Width of the third band of the optical superlattice 2.5 cos 2x − 2 cos 8x

An atom on the infinite line has H = −d²/dx² + V with V = 2.5 cos 2x − 2 cos 8x, of period π, in recoil units. Bound the width of band 3, counting the lowest as 1.

Bounds are rounded outwards (lower ones down, upper ones up). Percentages, and bounds on the width for this V, come from the printed numbers.

V is even, so by Floquet theory gap n lies between the levels aₙ and bₙ that grow out of cos nx and sin nx. Band 3 runs from max(a₂, b₂) to min(a₃, b₃), and bounding all four as below shows that these are a₂ and b₃. Adding the amplitudes gives V ≥ v = −4.5.

a₂ is the second level among 1, cos 2x, cos 4x, …, where
V × 1 = 2.5 cos 2x − 2 cos 8x
V cos 2x = 1.25 + 1.25 cos 4x − cos 6x − cos 10x
V cos 4x = 1.25 cos 2x − cos 4x + 1.25 cos 6x − cos 12x
Twice the mean of f(H − E)g, for f and g up to cos 4x, is the matrix

  [−2E, 2.5, 0]
  [2.5, 4 − E, 1.25]
  [0, 1.25, 15 − E]

At E = 4.54 its pivots in Gaussian elimination (exact in sign) are −9.08, 0.148 and −0.0742. As two are negative, min–max gives a₂ < 4.54. On the omitted waves H − E ≥ q² + v − E, where q ≥ 6 is the wave number. So the Schur complement is at least the matrix minus Σ uuᵀ/(q² + v − E), with u each wave's column of couplings. For the lower bound take E = 4.482:

omitted | u | denominator
cos 6x | (0, −1, 1.25) | 36 − 4.5 − 4.482 = 27.018
cos 8x | (−2, 0, 0) | 64 − 4.5 − 4.482 = 55.018
cos 10x | (0, −1, 0) | 100 − 4.5 − 4.482 = 91.018
cos 12x | (0, 0, −1) | 144 − 4.5 − 4.482 = 135.018

The entries that change are
(1, 1): −8.964 − 4/55.018 ≈ −9.0367035
(2, 2): −0.482 − 1/27.018 − 1/91.018 ≈ −0.5299992
(2, 3): 1.25 + 1.25/27.018 ≈ 1.2962655
(3, 3): 10.518 − 1.5625/27.018 − 1/135.018 ≈ 10.4527618

The pivots become −9.04, 0.162 and 0.0564. As only one is negative, a₂ ≥ 4.482.

b₃ is the second level among sin x, sin 3x, sin 5x, …, where
V sin x = −1.25 sin x + 1.25 sin 3x + sin 7x − sin 9x
V sin 3x = 1.25 sin x + 2.25 sin 5x − sin 11x
V sin 5x = 2.25 sin 3x + 1.25 sin 7x − sin 13x
Up to sin 5x the matrix is

  [−0.25 − E, 1.25, 0]
  [1.25, 9 − E, 2.25]
  [0, 2.25, 25 − E]

At E = 8.858 its pivots are −9.11, 0.314 and −0.00362. As two are negative, b₃ < 8.858. For the lower bound take E = 8.848:

omitted | u | denominator
sin 7x | (1, 0, 1.25) | 49 − 4.5 − 8.848 = 35.652
sin 9x | (−1, 0, 0) | 81 − 4.5 − 8.848 = 67.652
sin 11x | (0, −1, 0) | 121 − 4.5 − 8.848 = 107.652
sin 13x | (0, 0, −1) | 169 − 4.5 − 8.848 = 155.652

The entries that change are
(1, 1): −9.098 − 1/35.652 − 1/67.652 ≈ −9.14083
(1, 3): 0 − 1.25/35.652 ≈ −0.03506
(2, 2): 0.152 − 1/107.652 ≈ 0.14271
(3, 3): 16.152 − 1.5625/35.652 − 1/155.652 ≈ 16.10175

The pivots become −9.14, 0.314 and 0.0298. As only one is negative, b₃ ≥ 8.848.

So 4.308 ≤ b₃ − a₂ ≤ 4.376. With other numbers of waves in each sector:

waves | a₂ | b₃ | uncertainty/width | time
2 | [4.43, 4.67] | [8.73, 9.17] | 16% | 3 ms
3 | [4.482, 4.540] | [8.8485, 8.8580] | 1.5% | 3 ms
4 | [4.489, 4.504] | [8.8485, 8.8579] | 0.56% | 2 ms
5 | [4.4900, 4.4994] | [8.8486, 8.8577] | 0.42% | 2 ms
6 | [4.49042, 4.49055] | [8.84896, 8.84911] | 0.0064% | 2 ms
7 | [4.4904274, 4.4904345] | [8.84896639, 8.84896666] | 0.00017% | 2 ms

The width therefore lies in [4.35853189, 4.35853926], about 87% of the free value 9 − 4. Against b₃ ≈ 8.848966, the upper bound from three waves, 8.857933, is 0.008967 too high and the lower one, 8.848559, is 0.000407 too low. Using the smallest denominator throughout would leave it 0.019106 too low. Aronszajn's projection of V − v on the same waves leaves it 0.000372 too low.

A band's Wannier function is centred on x = 0 if its two edges have the same parity, and on π/2 otherwise (Kohn, Zak). Certified with up to 24 waves, and rounded outwards:

band | bottom | top | centre
1 | a₀ ≥ −0.72 | b₁ ≤ −0.45 | π/2
2 | a₁ ≥ 1.99 | b₂ ≤ 3.85 | π/2
3 | a₂ ≥ 4.49 | b₃ ≤ 8.85 | π/2
4 | a₃ ≥ 9.21 | a₄ ≤ 15.08 | 0
5 | b₄ ≥ 17.01 | a₅ ≤ 24.94 | π/2

Changing one amplitude:

amplitude of cos 8x | width of band 3
2 | [4.38, 4.39]
0 | [4.51, 4.52]
−1 | [4.44, 4.45]
−2 | [4.35, 4.36]
−4 | [4.15, 4.16]
−6 | [3.91, 3.92]